Raising a lower bound for paired electrons, a few operators at a time: 8 electrons in 6 orbitals of 1,2,4-triazole with its N4–H8 bond stretched to 2.50 Å

1,2,4-triazole (C₂H₃N₃, SMILES c1nc[nH]n1, with its heavy atoms numbered from the left), with its N4–H8 bond stretched from 1.01 to 2.50 Å. Bond lengths in Å: C1–N2, C3–N4 1.35; N4–N5 1.34; C1–N5 1.31. We keep 8 electrons in 6 localized RHF/6-31G* orbitals, and freeze the other 28. Filled in the mean field: 1 = σ(N4–N5), 2 = sp(N5), 3 = π(C3–N4), 4 = π(C1–N5). Empty: 5 = π*(N2–C1–N5), 6 = σ*(N4–N5).

We keep only the states in which every orbital is empty or holds a pair (seniority zero), so that each orbital is a pseudospin. Let b_p remove the pair from orbital p, and n_p = b_p†b_p. Operators on different orbitals commute, b_p b_p = 0 and b_p b_p† = 1 − n_p. Then H = Σ ε_p n_p + Σ_(p<q) [V_pq n_p n_q + K_pq (b_p†b_q + b_q†b_p)], where ε is the energy of a pair, V the repulsion of two pairs and K the exchange integral. It is defined by these rounded values, in millihartree, and any others are zero.
ε1 = −8256, ε2 = −6817, ε3 = −5865, ε4 = −6068, ε5 = −4806, ε6 = −6240
V12 = 1905, V13 = 1949, V14 = 1711, V15 = 1554, V16 = 2535, V23 = 1198, V24 = 1821, V25 = 1611, V26 = 2082, V34 = 1203, V35 = 1147, V36 = 1926, V45 = 1562, V46 = 1791, V56 = 1619
K12 = 25, K13 = 35, K14 = 22, K15 = 11, K16 = 184, K23 = 3, K24 = 40, K25 = 34, K26 = 44, K34 = 20, K35 = 31, K36 = 22, K45 = 119, K46 = 17, K56 = 17

E₀ is the lowest energy of this H for 4 pairs. Leaving out states can only raise the energy, so a lower bound for this H is not one for the whole active space. ⟨H⟩ is linear in the moments, the expectation values of normal-ordered products. As H is real, we can take the state to be real, so that a product and its adjoint have the same moment. Minimizing ⟨H⟩ over all values of the moments that meet a chosen set of necessary conditions is a semidefinite program, and gives a lower bound (the moment or sum-of-squares hierarchy, or bootstrap).

The conditions that we impose are:
- Products of occupations have the moments of some probability distribution over determinants with 4 pairs. Any other moment has the box bounds ±0.5.
- The square O†O has ⟨O†O⟩ ≥ 0 for every real combination O of the operators in a chosen basis, so that their moment matrix ⟨A†B⟩ is positive semidefinite. The basis can hold products of b, b† and n on up to two orbitals. The matrix has a block for each change in the number of pairs: b (with nb), b† (with nb†), b†b (with 1, n and nn), bb and b†b†. A moment enters the program when it first appears in H or in a condition, so a larger basis can bring new unknowns. So we test a candidate on the known part of its matrix, leaving out the operators whose products with it are new moments.

This H is small enough to diagonalize, so we do that first. To make a trial state, we take the main kets of the exact lowest state, and optimize and round their amplitudes. This trial state, which we don't normalize, gives an upper bound. Its kets list the orbitals that hold a pair.
ψ = 500|1 2 3 4⟩ − 69|1 2 3 5⟩ − 40|2 3 4 6⟩ − 11|1 3 4 6⟩ − 10|1 2 4 5⟩ − 10|1 3 4 5⟩ + 6|2 3 5 6⟩ − 5|1 2 4 6⟩ − 4|1 2 3 6⟩ + 2|1 3 5 6⟩
Its energy is U ≈ −17252.772, and its correlation energy, counted from its first ket, is 34. The orbitals hold 1.99, 2.00, 2.00, 1.96, 0.04 and 0.01 electrons. By the gap we mean U minus the lower bound, and by a gain or loss a rise or fall of the lower bound. We also use E₀ to judge our progress and decide when to stop.

We start with an empty basis. The bound is then −17843.

At each step we look for single operators or small groups that would rule out the current minimizer, and shortlist them, mainly by cheap estimates that use ψ. We try each candidate by solving again, and keep the one that raises the bound most per operator. Those that we show or work through are picked afterwards: the winner, and a sample that favours large gains and violations. Choices are made before rounding, and ties or very near ties are broken arbitrarily. Gains, losses and computed bounds follow from the rounded gaps, so a very small gain or loss shows as zero. Moments, matrix entries, weights and other diagnostics are each rounded from unrounded values, so they can disagree in the last digits, or show as zero when small. Numbers are computed in floating point unless they are called proved. Proved bounds are rounded outwards, and the windows between them come from the printed numbers, as do percentages. By the minimizer we mean the optimal moments, taken near their analytic centre if they aren't unique.

The dual solution is a certificate: it writes ⟨H⟩ as the bound plus nonnegative terms, such as weighted squares. A term's slack is its value in ψ, so the slacks add up to the gap and show where the bound, or ψ, falls short. In a tight certificate, an operator's square can therefore have a large weight only if the operator nearly annihilates ψ. A certificate's split into squares isn't unique, so squares that we quote in different places can come from different splits.

Step 1. The gap is 590. We try 12 candidates, and show 10.
(a) The minimizer has ⟨b2†b4⟩ = −0.5 (0.00 in ψ; coefficient 80 in ⟨H⟩, counting every term with this moment), ⟨b1†b2⟩ = −0.5 (0.00 in ψ; coefficient 50 in ⟨H⟩), ⟨b1†b4⟩ = −0.5 (0.00 in ψ; coefficient 44 in ⟨H⟩), ⟨n1⟩ = 1, ⟨n2⟩ = 1 and ⟨n4⟩ = 1. For O = b1† + b2† + b4†,
⟨O†O⟩ = [1 − ⟨n1⟩] + [1 − ⟨n2⟩] + [1 − ⟨n4⟩] + 2⟨b1†b2⟩ + 2⟨b1†b4⟩ + 2⟨b2†b4⟩ = 0.00 + 0.00 + 0.00 − 1.00 − 1.00 − 1.00 = −3.00, against 0.04 in ψ.
Adding b1†, b2† and b4† would constrain ⟨b2†b4⟩, ⟨b1†b2⟩ and ⟨b1†b4⟩, whose box-bound terms have slack 40 + 25 + 22 = 87. They gain 87.
(b) The minimizer has ⟨b1†b6⟩ = −0.5 (−0.08 in ψ; coefficient 368 in ⟨H⟩) and ⟨n6⟩ = 0. For O = b6 + 0.4 b1,
⟨O†O⟩ = ⟨n6⟩ + 0.16⟨n1⟩ + 0.8⟨b1†b6⟩ = 0.00 + 0.16 − 0.40 = −0.24, against 0.10 in ψ.
Adding b1 and b6 would constrain ⟨b1†b6⟩, whose box-bound term has slack 155. They gain 163.
(c) The minimizer has ⟨n1n6⟩ = 0. For O = b1†b6 + 0.4 n1,
⟨O†O⟩ = [⟨n6⟩ − ⟨n1n6⟩] + 0.16⟨n1⟩ + 0.8⟨b1†b6⟩ = 0.00 + 0.16 − 0.40 = −0.24, against 0.10 in ψ.
Adding n1 and b1†b6 would constrain ⟨b1†b6⟩, whose box-bound term has slack 155. They gain 169.
Gains from other candidates: b6†b1 and n6 → 163; b1†, b3† and b4† → 77; b1†, b4† and b6† → 207; b1† and b6† → 168; b1† and n1b6† → 169; b6† and n6b1† → 169; n1b6† and n6b1† → 169.
We keep n1 and b1†b6. To see why b1†b6 and n1 go together, note that b1†b6|2 3 4 6⟩ = n1|1 2 3 4⟩. These kets have amplitudes −40 and 500 in ψ, so they cancel in b1†b6 + 0.08 n1. Its square averages to 0.000010 in ψ, against 0.0064 for b1†b6 alone. The new certificate has n1 in the square of b1†b6 + 0.08 n1, with weight 2265, and its cross terms with n1 supply all of the coefficient 368 of ⟨b1†b6⟩ in ⟨H⟩.

Step 2. The gap is 421. We try 13 candidates, and show 10.
Terms with most slack, taking at most one from each block: 238(0.5 + ⟨b4†b5⟩) has 87; 88(0.5 + ⟨b2†b6⟩) has 42; 80(0.5 + ⟨b2†b4⟩) has 40.
(a) The minimizer has ⟨b3†b4⟩ = −0.5 (0.00 in ψ; coefficient 40 in ⟨H⟩), ⟨b1†b3⟩ = −0.5 (0.00 in ψ; coefficient 70 in ⟨H⟩), ⟨b1†b4⟩ = −0.5 (0.00 in ψ; coefficient 44 in ⟨H⟩), ⟨n1⟩ = 0.99, ⟨n3⟩ = 1 and ⟨n4⟩ = 1. For O = b1† + b3† + b4†,
⟨O†O⟩ = [1 − ⟨n1⟩] + [1 − ⟨n3⟩] + [1 − ⟨n4⟩] + 2⟨b1†b3⟩ + 2⟨b1†b4⟩ + 2⟨b3†b4⟩ = 0.01 + 0.00 + 0.00 − 1.00 − 1.00 − 1.00 = −2.99, against 0.03 in ψ.
Adding b1†, b3† and b4† would constrain ⟨b1†b3⟩, ⟨b1†b4⟩ and ⟨b3†b4⟩, whose box-bound terms have slack 35 + 22 + 20 = 77. They gain 77.
(b) The minimizer has ⟨n1n3⟩ = 0.99. For O = b1†b3 + 0.4 n1,
⟨O†O⟩ = [⟨n3⟩ − ⟨n1n3⟩] + 0.16⟨n1⟩ + 0.8⟨b1†b3⟩ = 0.01 + 0.16 − 0.40 = −0.23, against 0.17 in ψ.
Adding b1†b3 would bring in the new moment ⟨n1b3†b6⟩, and constrain ⟨b1†b3⟩ and ⟨b3†b6⟩, whose box-bound terms have slack 35 + 22 = 57. It gains 29.
(c) The minimizer has ⟨b2†b4⟩ = −0.5 (0.00 in ψ; coefficient 80 in ⟨H⟩), ⟨b2†b5⟩ = −0.5 (−0.02 in ψ; coefficient 68 in ⟨H⟩), ⟨b4†b5⟩ = −0.5 (−0.14 in ψ; coefficient 238 in ⟨H⟩), ⟨n2⟩ = 1 and ⟨n5⟩ = 0. For O = b2† + b4† + 0.6 b5†,
⟨O†O⟩ = [1 − ⟨n2⟩] + [1 − ⟨n4⟩] + 0.36[1 − ⟨n5⟩] + 2⟨b2†b4⟩ + 1.2⟨b2†b5⟩ + 1.2⟨b4†b5⟩ = 0.00 + 0.00 + 0.36 − 1.00 − 0.60 − 0.60 = −1.84, against 0.19 in ψ.
Adding b2†, b4† and b5† would constrain ⟨b4†b5⟩, ⟨b2†b4⟩ and ⟨b2†b5⟩, whose box-bound terms have slack 87 + 40 + 33 = 160. They gain 175.
Gains from other candidates: n4 and b4†b5 → 102; b4, b5 and b6 → 134; b1†, b4† and b5† → 134; b2†, b3† and b4† → 63; b3†, b4† and b5† → 153; b5† and n5b4† → 102; n4b5† and n5b4† → 102.
We keep b2†, b4† and b5†. Note that b4†|1 2 3 5⟩ = b5†|1 2 3 4⟩. These kets have amplitudes −69 and 500 in ψ, so they cancel in b4† + 0.14 b5†. Its square averages to 0.00007 in ψ, against 0.019 for b4† alone. The new certificate has b5† in the square of b4† + 0.29 b2† + 0.14 b5†, with weight 824, and its cross terms with b5† supply all of the coefficient 238 of ⟨b4†b5⟩ in ⟨H⟩.

Step 3. The gap is 245.5. We try 22 candidates, and show 8.
Terms with most slack: 88(0.5 + ⟨b2†b6⟩) has 42; 70(0.5 + ⟨b1†b3⟩) has 35.
(a) The minimizer has ⟨b2†b3⟩ = −0.5 (0.00 in ψ; coefficient 6 in ⟨H⟩) and ⟨b1†b2⟩ = −0.5 (0.00 in ψ; coefficient 50 in ⟨H⟩). For A = b2†, B = b3†, C = b1† and D = b6†,
⟨A†A⟩ = 1 − ⟨n2⟩ = 0.00
⟨A†B⟩ = ⟨b2†b3⟩ = −0.5, ⟨B†B⟩ = 1 − ⟨n3⟩ = 0
⟨A†C⟩ = ⟨b1†b2⟩ = −0.5, ⟨B†C⟩ = ⟨b1†b3⟩ = −0.5, ⟨C†C⟩ = 1 − ⟨n1⟩ = 0.01
⟨A†D⟩ = ⟨b2†b6⟩ = −0.5, ⟨B†D⟩ = ⟨b3†b6⟩ = −0.5, ⟨C†D⟩ = ⟨b1†b6⟩ = −0.08, ⟨D†D⟩ = 1 − ⟨n6⟩ = 0.99
So O = A + B + 0.9C + 0.5D has ⟨O†O⟩ = −3.6, against 0.16 in ψ.
Adding b1†, b3† and b6† would constrain ⟨b2†b6⟩, ⟨b1†b3⟩, ⟨b3†b5⟩, ⟨b1†b2⟩ and 7 more, whose box-bound terms have slack 42 + 35 + 30 + 25 + 112 = 244. They gain 231.9, and separately they gain 56.8, 53.5 and 62.6.
(b) The minimizer has ⟨b4†b6⟩ = −0.5 (−0.01 in ψ; coefficient 34 in ⟨H⟩), ⟨b2†b6⟩ = −0.5 (−0.02 in ψ; coefficient 88 in ⟨H⟩), ⟨n2⟩ = 1.00, ⟨n4⟩ = 0.98, ⟨n6⟩ = 0.01 and ⟨b2†b4⟩ = 0.00. For O = b2† + b4† + 0.7 b6†,
⟨O†O⟩ = [1 − ⟨n2⟩] + [1 − ⟨n4⟩] + 0.49[1 − ⟨n6⟩] + 2⟨b2†b4⟩ + 1.4⟨b2†b6⟩ + 1.4⟨b4†b6⟩ = 0.00 + 0.02 + 0.49 + 0.00 − 0.70 − 0.70 = −0.89, against 0.47 in ψ.
Adding b6† would constrain ⟨b2†b6⟩, ⟨b5†b6⟩ and ⟨b4†b6⟩, whose box-bound terms have slack 42 + 17 + 17 = 76. It gains 62.6.
Gains from other candidates: the constant and b3†b1 → 35.0; b1†b3 → 29.2; b3, b5 and b6 → 57.1; b1† → 56.8; b1† and b3† → 145.4; b3† → 53.5.
We keep b1†, b3† and b6†. Note that b1†|2 3 4 6⟩ = b6†|1 2 3 4⟩. These kets have amplitudes −40 and 500 in ψ, so they cancel in b1† + 0.08 b6†. Its square averages to 0.000006 in ψ, against 0.0064 for b1† alone. The new certificate has b6† in the square of b1† + 0.24 b2† + 0.12 b3† + 0.09 b6† + …, with weight 1975, and its cross terms with b6† supply all of the coefficient 88 of ⟨b2†b6⟩ in ⟨H⟩.

In tables, O combines the new operators, and perhaps some already in the basis, so that its square has a negative average at the minimizer.

Step 4. The gap is 13.58. We try 12 candidates, and show 6.
Terms with most slack: 25(0.5 + ⟨b5†b6⟩) has 12.7.
add | O | ⟨O†O⟩ | in ψ | gain
1, b6†b5, n6 | b6†b5 + 0.9 n6 + 0.3 | −1.1 | 0.12 | 12.45
n5, b5†b6 | n5 + b5†b6 | −1.0 | 0.03 | 12.51
b5, b6 | b5 + b6 | −1.0 | 0.03 | 12.39
n5b6† | n5b6† + 0.4 b5† | −0.23 | 0.18 | 9.21
n5b6†, n6b5† | n5b6† + n6b5† | −1.0 | 0.03 | 12.52
n6b5† | n6b5† + 0.4 b6† | −0.24 | 0.17 | 10.77
We keep n6b5†.

If a square averages to −v at the minimizer, forcing it up to zero should raise the bound by about kv²/2, where k is its stiffness. A new operator often gains more than that, since it allows other squares too. One extra solve gives the stiffness of every square: 1/k = gᵀ(∇²Φ)⁻¹g, where g is the gradient of that average with respect to the independent moments, and Φ = −μ Σ log det is the interior-point solver's barrier, summed over the blocks and scalar inequalities, at the central path's point with μ = gap/200. These estimates can be a poor guide, so we leave them out at steps where box bounds account for much of the gap, and out of a step's table, or its set of worked examples, if that has an estimate far above the gap.

Step 5. The gap is 2.810. We try 17 candidates, and show 8.
Slack in each block or other part of the certificate, leaving out any that rounds to zero: determinants 0.35, b† 2.46.
Terms with most slack: the square of n6b5† + 0.64 b1† + 0.58 b2† + 0.37 b3† + … with weight 136 has 2.3.
(a) The minimizer has ⟨b5†b6⟩ = −0.09 (0.00 in ψ; coefficient 34 in ⟨H⟩), ⟨n5⟩ = 0.02, ⟨n6⟩ = 0.01 and ⟨n5n6⟩ = 0.00. For O = b5†b6 + 0.9 n5,
⟨O†O⟩ = [⟨n6⟩ − ⟨n5n6⟩] + 0.81⟨n5⟩ + 1.8⟨b5†b6⟩ = 0.010 + 0.016 − 0.162 = −0.136, against 0.026 in ψ.
Adding n5 and b5†b6 would bring in the new moments ⟨n1b5†b6⟩ and ⟨n5b1†b6⟩, and give the enlarged matrix the lowest eigenvalue −0.072, whose eigenvector's square has stiffness 3200, which suggests a gain of 8.3, except that a gain can't exceed the gap. They gain 1.736, though neither helps alone.
(b) The minimizer has ⟨n6b1†b5⟩ = 0.0073 (0.000 in ψ; coefficient 0 in ⟨H⟩), ⟨n1n6⟩ = 0.001 and ⟨n5n6⟩ = 0.001. For O = b1b6 − b5b6,
⟨O†O⟩ = ⟨n1n6⟩ + ⟨n5n6⟩ − 2⟨n6b1†b5⟩ = 0.0010 + 0.0010 − 0.0146 = −0.0126, against 0.0010 in ψ.
Adding b1b6 and b5b6 would give eigenvalue −0.0067 and stiffness 93000, so we expect 2.1. They gain 1.222.
(c) For O = n6b5† + 0.9 n5b6†,
⟨O†O⟩ = [⟨n6⟩ − ⟨n5n6⟩] + 0.81[⟨n5⟩ − ⟨n5n6⟩] + 1.8⟨b5†b6⟩ = 0.009 + 0.015 − 0.162 = −0.138, against 0.026 in ψ.
Adding n5b6† would bring in 4 new moments, and give eigenvalue −0.077 and stiffness 2600, so we expect 7.7, except that a gain can't exceed the gap. It gains 1.746.
Gains from other candidates: b1†b5 and n1n6 → 1.275; b6†b5 and n6 → 1.677; b5 and b6 → 1.619; n1b5† → 1.483; n5b1† → 0.919.
We keep n5b6†. The new certificate has n5b6† in the square of n6b5† + 0.54 n5b6†, with weight 23, and its cross terms with n5b6† supply 25 of the coefficient 34 of ⟨b5†b6⟩ in ⟨H⟩.

Step 6. The gap is 1.064. We try 20 candidates.
Terms with most slack: the square of b2† + 0.73 b3† + 0.57 b4† + 0.38 b1† + … with weight 142 has 0.38; 619⟨n1n3n4n6⟩ has 0.29.
The off-diagonal moments that lower the minimizer's energy most, relative to ψ, are ⟨b2†b6⟩ = −0.032 (−0.022 in ψ; coefficient 88 in ⟨H⟩), ⟨b1†b6⟩ = −0.0807 (−0.0795 in ψ; coefficient 368 in ⟨H⟩), ⟨b5†b6⟩ = −0.010 (0.002 in ψ; coefficient 34 in ⟨H⟩) and ⟨b4†b6⟩ = −0.015 (−0.008 in ψ; coefficient 34 in ⟨H⟩).
As a check, we then solve for each operator not yet in block b†, with these gains: n1b2† → 0.032; n2b1† → 0.000; n1b3† → 0.000; n3b1† → 0.000; n1b4† → 0.000; n4b1† → 0.000; n1b5† → 0.170; n5b1† → 0.054; n1b6† → 0.001; n6b1† → 0.000; n2b3† → 0.034; n3b2† → 0.022; n2b4† → 0.000; n4b2† → 0.000; n2b5† → 0.000; n5b2† → 0.428; n2b6† → 0.000; n6b2† → 0.037; n3b4† → 0.000; n4b3† → 0.000; n3b5† → 0.000; n5b3† → 0.045; n3b6† → 0.000; n6b3† → 0.028; n4b5† → 0.000; n5b4† → 0.102; n4b6† → 0.056; n6b4† → 0.005.
The best of these is also the best of our candidates. We keep n5b2†.

Step 7. The gap is 0.636. We try 19 candidates, and show 11.
(a) The minimizer has ⟨b5†b6⟩ = −0.012 (0.002 in ψ; coefficient 34 in ⟨H⟩). For A = b6†b5, B = n6 and C = b6†b4,
⟨A†A⟩ = ⟨n5⟩ − ⟨n5n6⟩ = 0.019
⟨A†B⟩ = ⟨b5†b6⟩ = −0.012, ⟨B†B⟩ = ⟨n6⟩ = 0.008
⟨A†C⟩ = ⟨b4†b5⟩ − ⟨n6b4†b5⟩ = −0.135, ⟨B†C⟩ = ⟨b4†b6⟩ = −0.01, ⟨C†C⟩ = ⟨n4⟩ − ⟨n4n6⟩ = 0.97
So O = A + 0.8B + 0.1C has ⟨O†O⟩ = −0.014, against 0.0081 in ψ.
Adding b6†b4, b6†b5 and n6 would bring in the new moments ⟨n1b4†b6⟩ and ⟨n1b5†b6⟩. They gain 0.301, though none of them helps alone.
(b) The minimizer has ⟨b4†b6⟩ = −0.015 (−0.008 in ψ; coefficient 34 in ⟨H⟩) and ⟨n4n5⟩ = 0.00055 (0.00078 in ψ). For A = b4†, B = n5b4† and C = b6†,
⟨A†A⟩ = 1 − ⟨n4⟩ = 0.01905
⟨A†B⟩ = ⟨n5⟩ − ⟨n4n5⟩ = 0.01905, ⟨B†B⟩ = ⟨n5⟩ − ⟨n4n5⟩ = 0.01905
⟨A†C⟩ = ⟨b4†b6⟩ = −0.0149, ⟨B†C⟩ = ⟨n5b4†b6⟩ = 0.0013, ⟨C†C⟩ = 1 − ⟨n6⟩ = 0.99
So O = A − B + 0.02C has ⟨O†O⟩ = −0.00025, against 0.00015 in ψ.
Adding n5b4† would bring in the new moments ⟨n5b1†b4⟩ and ⟨n5b3†b4⟩. It gains 0.109.
(c) The minimizer has ⟨n1n5⟩ = 0.01958 (0.01934 in ψ). For A = n5b1† and B = n5b6†,
⟨A†A⟩ = ⟨n5⟩ − ⟨n1n5⟩ = 0.00002
⟨A†B⟩ = ⟨n5b1†b6⟩ = −0.00151, ⟨B†B⟩ = ⟨n5⟩ − ⟨n5n6⟩ = 0.019
So O = A + 0.1B has ⟨O†O⟩ = −0.000092, against 0.000011 in ψ.
Adding n5b1† would bring in the new moments ⟨n5b1†b3⟩ and ⟨n5b1†b4⟩. It gains 0.002.
Gains from other candidates: b5†b1, n5 and b5†b6 → 0.210; b5†b4, n5 and b5†b6 → 0.237; b4, b5 and b6 → 0.188; n2b3† → 0.035; n6b2† → 0.072; n5b3† → 0.042; n6b3† → 0.023; b2†b6† and b5†b6† → 0.072.
We keep n5b4†.

Step 8. The gap is 0.527. We try 17 candidates, and show 8.
Terms with most slack: the square of b3† + 0.75 n5b2† + 0.66 n6b5† + 0.44 n5b6† + … with weight 44 has 0.36.
(a) The minimizer has ⟨n6⟩ = 0.0076 (0.0070 in ψ). For A = b2†b6† and B = b5†b6†,
⟨A†A⟩ = 1 − ⟨n2⟩ − ⟨n6⟩ + ⟨n2n6⟩ = 0
⟨A†B⟩ = ⟨b2†b5⟩ − ⟨n6b2†b5⟩ = −0.023, ⟨B†B⟩ = 1 − ⟨n5⟩ − ⟨n6⟩ + ⟨n5n6⟩ = 0.97
So O = A + 0.02B has ⟨O†O⟩ = −0.00053, against 0 in ψ.
Adding b2†b6† and b5†b6† gains 0.071.
(b) The minimizer has ⟨n6⟩ = 0.0076 (0.0070 in ψ). For A = b3†, B = n6b3† and C = b5†,
⟨A†A⟩ = 1 − ⟨n3⟩ = 0.00054
⟨A†B⟩ = ⟨n6⟩ − ⟨n3n6⟩ = 0.00054, ⟨B†B⟩ = ⟨n6⟩ − ⟨n3n6⟩ = 0.00054
⟨A†C⟩ = ⟨b3†b5⟩ = −0.019, ⟨B†C⟩ = ⟨n6b3†b5⟩ = 0, ⟨C†C⟩ = 1 − ⟨n5⟩ = 0.98
So O = A − 0.7B + 0.02C has ⟨O†O⟩ = −0.00032, against 0.000012 in ψ.
Adding n6b3† would bring in 5 new moments. It gains 0.023.
(c) The minimizer has ⟨b5†b6⟩ = −0.012 (0.002 in ψ; coefficient 34 in ⟨H⟩). For A = b6†b5, B = n6 and C = b6†b4,
⟨A†A⟩ = ⟨n5⟩ − ⟨n5n6⟩ = 0.019
⟨A†B⟩ = ⟨b5†b6⟩ = −0.012, ⟨B†B⟩ = ⟨n6⟩ = 0.008
⟨A†C⟩ = ⟨b4†b5⟩ − ⟨n6b4†b5⟩ = −0.135, ⟨B†C⟩ = ⟨b4†b6⟩ = −0.01, ⟨C†C⟩ = ⟨n4⟩ − ⟨n4n6⟩ = 0.97
So O = A + 0.8B + 0.1C has ⟨O†O⟩ = −0.014, against 0.0081 in ψ.
Adding b6†b4, b6†b5 and n6 would bring in the new moments ⟨n1b4†b6⟩ and ⟨n1b5†b6⟩. They gain 0.287, though none of them helps alone.
Gains from other candidates: b5†b1, n5 and b5†b6 → 0.205; b5†b4, n5 and b5†b6 → 0.211; b4, b5 and b6 → 0.171; n2b3† → 0.035; n6b2† → 0.071.
We keep b6†b4, b6†b5 and n6. Note that b6†b5|1 2 3 5⟩ = b6†b4|1 2 3 4⟩. These kets have amplitudes −69 and 500 in ψ, so they cancel in b6†b5 + 0.14 b6†b4. Its square averages to 0.00080 in ψ, against 0.019 for b6†b5 alone. The new certificate has b6†b4 in the square of b6†b5 + 0.22 n6 + 0.14 b6†b4, with weight 57.

Step 9. The gap is 0.240. We try 28 candidates, and show 8.
Slack by part: determinants 0.068, b†b 0.082, b† 0.090.
Terms with most slack: the square of b6†b5 + 0.22 n6 + 0.14 b6†b4 + 0.05 b1†b6 + … with weight 57 has 0.08; the square of b1† + 0.51 n5b2† + 0.46 b3† + 0.09 b6† + … with weight 1273 has 0.05.
(a) The minimizer has ⟨n1b4†b6⟩ = −0.001 (−0.008 in ψ; coefficient 0 in ⟨H⟩). For A = b4†, B = b6†, C = n1b6† and D = b5†,
⟨A†A⟩ = 1 − ⟨n4⟩ = 0.0186
⟨A†B⟩ = ⟨b4†b6⟩ = −0.0075, ⟨B†B⟩ = 1 − ⟨n6⟩ = 0.993
⟨A†C⟩ = ⟨n1b4†b6⟩ = −0.0009, ⟨B†C⟩ = ⟨n1⟩ − ⟨n1n6⟩ = 0.9926, ⟨C†C⟩ = ⟨n1⟩ − ⟨n1n6⟩ = 0.993
⟨A†D⟩ = ⟨b4†b5⟩ = −0.135, ⟨B†D⟩ = ⟨b5†b6⟩ = −0.001, ⟨C†D⟩ = ⟨n1b5†b6⟩ = 0.000, ⟨D†D⟩ = 1 − ⟨n5⟩ = 0.98
So O = A + 0.7B − 0.7C + 0.1D has ⟨O†O⟩ = −0.0076, against 0.0015 in ψ.
Adding n1b6† would bring in 4 new moments, and give eigenvalue −0.0046 and stiffness 6.2, so we expect less than 0.001. It gains 0.015.
(b) The minimizer has ⟨n3n5⟩ = 0.0187 (0.0191 in ψ). For A = b3†, B = n5b3† and C = b6†,
⟨A†A⟩ = 1 − ⟨n3⟩ = 0.00058
⟨A†B⟩ = ⟨n5⟩ − ⟨n3n5⟩ = 0.00058, ⟨B†B⟩ = ⟨n5⟩ − ⟨n3n5⟩ = 0.00058
⟨A†C⟩ = ⟨b3†b6⟩ = −0.013, ⟨B†C⟩ = ⟨n5b3†b6⟩ = 0.000, ⟨C†C⟩ = 1 − ⟨n6⟩ = 0.99
So O = A − 0.9B + 0.01C has ⟨O†O⟩ = −0.00016, against 0.000006 in ψ.
Adding n5b3† would bring in the new moment ⟨n5b1†b3⟩, and give eigenvalue −0.00011 and stiffness 9700000, so we expect 0.059. It gains 0.045.
Gains from other candidates: b1†b4 → 0.000; n4n5 → 0.001; n5b2, n5b3 and n5b4 → 0.001; n3b2† → 0.004; n6b2† → 0.039; b2†b6† and b5†b6† → 0.039.
We keep n5b3†.

Step 10. The gap is 0.195. We try 26 candidates, and show 10.
(a) The minimizer has ⟨n6⟩ = 0.00733 (0.00702 in ψ) and ⟨b2†b5⟩ = −0.0221 (−0.0195 in ψ; coefficient 68 in ⟨H⟩). For A = b2†, B = n6b2† and C = b5†,
⟨A†A⟩ = 1 − ⟨n2⟩ = 0.00098
⟨A†B⟩ = ⟨n6⟩ − ⟨n2n6⟩ = 0.00098, ⟨B†B⟩ = ⟨n6⟩ − ⟨n2n6⟩ = 0.00098
⟨A†C⟩ = ⟨b2†b5⟩ = −0.022, ⟨B†C⟩ = ⟨n6b2†b5⟩ = 0.000, ⟨C†C⟩ = 1 − ⟨n5⟩ = 0.98
So O = A − 0.8B + 0.02C has ⟨O†O⟩ = −0.00045, against 0.000022 in ψ.
Adding n6b2† would bring in 5 new moments, and give eigenvalue −0.00050 and stiffness 910000, so we expect 0.11. It gains 0.034.
(b) The minimizer has ⟨n1b4†b6⟩ = −0.001 (−0.008 in ψ; coefficient 0 in ⟨H⟩). For A = b4†, B = b6†, C = n1b6† and D = b5†,
⟨A†A⟩ = 1 − ⟨n4⟩ = 0.0186
⟨A†B⟩ = ⟨b4†b6⟩ = −0.0075, ⟨B†B⟩ = 1 − ⟨n6⟩ = 0.993
⟨A†C⟩ = ⟨n1b4†b6⟩ = −0.0009, ⟨B†C⟩ = ⟨n1⟩ − ⟨n1n6⟩ = 0.9927, ⟨C†C⟩ = ⟨n1⟩ − ⟨n1n6⟩ = 0.993
⟨A†D⟩ = ⟨b4†b5⟩ = −0.135, ⟨B†D⟩ = ⟨b5†b6⟩ = −0.001, ⟨C†D⟩ = ⟨n1b5†b6⟩ = 0.000, ⟨D†D⟩ = 1 − ⟨n5⟩ = 0.98
So O = A + 0.7B − 0.7C + 0.1D has ⟨O†O⟩ = −0.0077, against 0.0015 in ψ.
Adding n1b6† would bring in 5 new moments, and give eigenvalue −0.0047 and stiffness 5.6, so we expect less than 0.001. It gains 0.014.
Gains from other candidates: the constant and b4†b5 → 0.005; the constant, b4†b5 and n5 → 0.008; b1†b4 → 0.000; n1b4† → 0.000; n3b2† → 0.001; n6b4† → 0.006; b1†b4† and b1†b6† → 0.000; b2†b6† and b5†b6† → 0.034.
We keep n6b2†. The new certificate has n6b2† in the square of b2† − n6b2† − 0.48 n5b2† + …, with weight 2559.

Step 11. The gap is 0.161. We try 24 candidates, and show 8.
add | lowest eigenvector of the enlarged matrix | eigenvalue −v | eigenvector's square in ψ | k | kv²/2 | gain
1, b4†b5 | 0.8 b6†b5 + 0.5 b4†b5 + 0.3 n6 + 0.1 b6†b4 + … | −0.00024 | 0.0014 | 110000 | 0.003 | 0.005
b1†b4 | 0.8 b1†b6 + 0.5 b1†b4 + 0.07 n1 | −0.0041 | 0.0018 | 2.7 | <0.001 | 0.000
b1†b5 | 0.7 b1†b5 + 0.7 b1†b6 + 0.06 n1 + 0.05 b6†b5 + … | −0.0018 | 0.00002 | 110 | <0.001 | 0.002
b6†b2 | 0.9 b6†b5 + 0.4 n6 + 0.1 b6†b4 + 0.03 b6†b2 | −0.00072 | 0.0014 | 550000 | 0.14 | 0.028
n1b4† | 0.7 b1† − 0.6 n1b4† + 0.3 b4† + 0.2 n5b4† + … | −0.00044 | 0.000077 | 460 | <0.001 | 0.000
n5b1† | 0.8 n5b1† + 0.5 b1† + 0.07 n5b6† + 0.04 b6† + … | −0.00019 | 0.000029 | 210000 | 0.004 | 0.002
n1b6† | 0.7 b4† − 0.5 n1b6† + 0.5 b6† + 0.1 b5† + … | −0.0048 | 0.00004 | 4.8 | <0.001 | 0.030
b1†b4†, b1†b6† | 0.7 b1†b4† + 0.7 b1†b6† | −0.0067 | 0.00007 | 2.2 | <0.001 | 0.000
We keep n1b6†. Note that n1b6†|1 2 3 4⟩ = b6†|1 2 3 4⟩. So this ket of ψ is annihilated by n1b6† − b6†. Its square averages to 0 in ψ, against 1.0 for n1b6† alone. The new certificate has n1b6† in the square of b6† − 0.96 n1b6† + 0.5 b1† + …, with weight 586.

With 18 operators added, the bound is −17252.903 and the gap is 0.131. We stop here, because little is left to gain in this way.

Gains from completing one block: b†b → 0.079; b → 0.079; b† → 0.026; bb → 0.001; b†b† → 0.024.
Putting every allowed operator into the basis would leave a gap of 0.052.

A cheaper search takes the candidate with the highest score per operator at each step, without trying the others. Let −v be the lowest eigenvalue that the candidate's block would have at the minimizer, and s the average in ψ of that eigenvector's square. From the same start, each score picks up to 15 operators, and stops sooner if it finds no candidate that fits. These are its picks, and the gap after each:
By the violation v: b1†, b2† and b4† → 503; b3† → 445; b5† → 268.0; b6† → 13.75; n5b6† and n6b5† → 1.137; n6b1† → 1.064; b6†b4, b6†b5 and n6 → 0.790; b6†b1 → 0.755; n5b1† → 0.685; n2b3† → 0.579.
By the relative violation v/(v + s): b2† and b3† → 587; b1† → 527; b4† → 445; n4b5† → 343; n2b5† → 309; n3b5† → 279.0; b5† → 268.0; n2b3† → 267.9; b6† → 13.72; n6b1† → 13.56; n6b5† → 2.719; n6b2† → 2.688; n6b3† → 2.675; n5b6† → 0.970.
By their product v²/(v + s): b2†, b3† and b4† → 527; b1† → 445; b5† and b6† → 13.75; n5b6† and n6b5† → 1.137; n6b1† → 1.064; b6†b4, b6†b5 and n6 → 0.790; n5b1† → 0.739; b6†b1 → 0.685; n5b2† → 0.298.
The search above left 0.240 after 15 operators.

For a proof in whole numbers, we take the conditions that we chose, and leave out operators or split blocks wherever that loses little. We then search for whole numbers near their sum-of-squares certificate for 20⟨H⟩, by lattice reduction and simulated annealing. Each Gram matrix Z below is given by its lower triangle. It is positive semidefinite, since in Gaussian elimination every pivot is positive, and so Σ Z_AB ⟨A†B⟩ ≥ 0.

b1†b6: 13849
b6†b5: 2383 595
n1: 1122 193 91
n6: 248 63 20 16
b6†b4: 334 84 27 8 12
Pivots: 13849, 185, 0.10, 9.3, 0.02

b2†: 88225
n5b3†: −35 62132
n5b2†: −61429 46 61358
n6b2†: −49983 0 23083 49952
n5b4†: −818 779 1572 0 49216
b3†: 60 −33681 −11 0 −408 33637
b4†: 800 −371 −754 0 −32576 400 32459
b1†: 500 0 0 0 0 700 440 31423
b6†: 889 −369 −839 −9 −265 440 332 3590 9066
n1b6†: 0 0 0 0 0 0 −27 −1032 −8746 8659
b5†: 580 620 100 −572 2329 0 −33 220 19 0 343
n5b6†: −1809 831 1829 819 578 −462 −313 0 59 −88 44 75
n6b5†: −1300 45 554 1318 84 −45 0 0 193 −193 −5 21 51
Pivots: 88225, 62132, 18586, 14246, 49143, 15379, 10868, 31349, 8632, 0.09, 0.04, 0.24, 2.2

Subtract the averages of all these from 20⟨H⟩. For example, these coefficients of 20⟨H⟩ split as follows:
⟨b1†b6⟩: 7360 = 2244 (b†b) + 5116 (b†)
⟨b2†b4⟩: 1600 = 1600 (b†)
⟨b2†b5⟩: 1360 = 1360 (b†)
⟨b2†b6⟩: 1760 = 1760 (b†)
⟨b3†b4⟩: 800 = 800 (b†)
⟨b3†b5⟩: 1240 = 1240 (b†)
⟨b3†b6⟩: 880 = 880 (b†)
⟨b4†b5⟩: 4760 = 168 (b†b) + 4592 (b†)
⟨b4†b6⟩: 680 = 16 (b†b) + 664 (b†)
The part of the remainder that has only occupations is −195153 − 124955⟨n1⟩ − 48115⟨n2⟩ − 83663⟨n3⟩ − 88913⟨n4⟩ − 13899⟨n5⟩ − 79626⟨n6⟩ + 38100⟨n1n2⟩ + 38980⟨n1n3⟩ + 34220⟨n1n4⟩ + 31256⟨n1n5⟩ + 55676⟨n1n6⟩ + 23960⟨n2n3⟩ + 36420⟨n2n4⟩ − 29280⟨n2n5⟩ − 8374⟨n2n6⟩ + 24060⟨n3n4⟩ + 17710⟨n3n5⟩ + 38520⟨n3n6⟩ + 15304⟨n4n5⟩ + 35832⟨n4n6⟩ − 12957⟨n5n6⟩ − 176⟨n1n5n6⟩ + 46166⟨n2n5n6⟩.
Its lowest values on determinants are −345059 on n1n2n3n4, −345059 on n1n2n3n5, −345053 on n1n3n4n5, −345052 on n2n3n4n6, −345022 on n1n3n4n6 and −345015 on n1n2n4n5.
Every other moment cancels.
So E₀ ≥ −345059/20. The computed bound was −17252.903, so this shorter proof gives up 0.047.

With the trial state, we have proved −17252.950 ≤ E₀ ≤ −17252.772, a window of 0.178, or 0.52% of ψ's correlation energy. Our earlier diagonalization gave E₀ ≈ −17252.825, so the lower bound is off by 0.125 and the upper by 0.053.